Effective mass along ∇z from the ground state's density, in a face-centred orthorhombic lattice with space group Fmmm

In the infinite continuum, H = −∇² + (∇²√ρ)/√ρ has ground state √ρ, where

ρ = 1 − 0.8 C₁ + 0.3 C₂
C₁ = cos x cos y cos z
C₂ = cos 2y

The coordinates are the phases of the reciprocal basis vectors, in which ∇² = ∂x² + 0.75∂y² + 1.25∂z². For small k along ∇z the lowest band is φ|k|². Bound φ = m/m*, which is also a mean-field condensate's superfluid fraction at this density.

Bounds are rounded outwards (lower ones down, upper ones up). Percentages come from the printed numbers.

For periodic u, the state √ρ exp(iκ(z + u)) has energy κ²J, where J = ⟨ρ|∇(z + u)|²⟩ is a mean over the cell. The best u is exact to order κ², so φ = min J/1.25. Subdivision and a term-by-term estimate prove 0.43 ≤ ρ ≤ 2.1, so φ ≥ 0.43. By Cauchy–Schwarz, any conserved current also gives a lower bound. A uniform one gives φ ≥ 1/⟨1/ρ⟩ ≥ 0.88, and straight streamlines (Leggett) the mean of each line's harmonic mean, φ ≥ 0.92. At fixed z, ρ averages to 1, so no u(z) improves on φ ≤ 1.

Any u has a residual r = ∇·ρ∇(z + u), and correcting it would lower J by exactly ⟨r (−∇·ρ∇)⁻¹ r⟩. Replacing ρ there by its extremes puts the minimum between J − R/0.43 and J − R/2.1, where R = ⟨r (−∇²)⁻¹ r⟩. These six waves are needed, with −∇²f = tf:

wave | t | mean square
f₁ = cos x cos y sin z | 3 | 1/8
f₂ = sin 2z | 5 | 1/2
f₃ = cos 2y sin 2z | 8 | 1/4
f₄ = cos 2x sin 2z | 9 | 1/4
f₅ = cos x cos 3y sin z | 9 | 1/8
f₆ = cos 2x cos 2y sin 2z | 12 | 1/8

∇z·∇C₁ = −1.25 f₁ and ∇z·∇C₂ = 0. So u = 0 has r = f₁ and R = 1²×(1/8)/3 ≈ 0.04167, giving 0.922 ≤ φ ≤ 0.985. Next vary u in f₁.

−∇·(C₁∇f₁) = (5/16) f₂ + (1/2) f₃ + (9/16) f₄ + (3/4) f₆
−∇·(C₂∇f₁) = (3/4) f₁ + (9/4) f₅

With coefficient c₁, J = 1.25 − 0.25 c₁ + 0.403125 c₁². Near its minimum, u = 0.31 f₁ has J ≈ 1.21124 and
r = 0.00025 f₁ + 0.0775 f₂ + 0.124 f₃ + 0.1395 f₄ − 0.20925 f₅ + 0.186 f₆.
Then R ≈ 0.00259 (its largest parts being 23% from f₅, 23% from f₂ and 21% from f₄), so 0.9641 ≤ φ ≤ 0.9681. The best u has the symmetry of ∇z·∇ρ, and all such waves up to a cutoff give:

symmetrized waves in u | J/1.25 ≤ | φ ≥ | φ ≤ | width/(1 − φ) | time
1 with t ≤ 3 | 0.9690 | 0.9641 | 0.9681 | 12% | 0.9 ms
3 with t ≤ 8 | 0.9683 | 0.9653 | 0.9677 | 7.3% | 4 ms
7 with t ≤ 12 | 0.96716 | 0.96677 | 0.96709 | 0.97% | 1 ms
16 with t ≤ 21 | 0.967009 | 0.966983 | 0.967004 | 0.064% | 1 ms
37 with t ≤ 39 | 0.9669977 | 0.9669962 | 0.9669974 | 0.0036% | 6 ms
84 with t ≤ 69 | 0.96699703 | 0.96699698 | 0.96699702 | 0.00012% | 11 ms

So 1.03412935 ≤ m*/m ≤ 1.03412940. Second order in ρ − 1 gives 1 − 0.04167/1.25, which is provably too low, by about 1.0% of 1 − φ. Along ∇x, φ lies in [0.9737, 0.9738], so that direction is lighter. Along ∇y, φ lies in [0.9353, 0.9354], so that direction is heavier.

Changing the modulation gives:

ρ | second order | certified φ
1 − 0.4 C₁ + 0.15 C₂ | 0.9917 | [0.9918, 0.9919]
1 + 0.4 C₁ − 0.15 C₂ | 0.9917 | [0.9911, 0.9912]
1 + 0.3 C₂ | 1 | 1
1 − 0.8 C₁ | 0.9667 | [0.9643, 0.9644]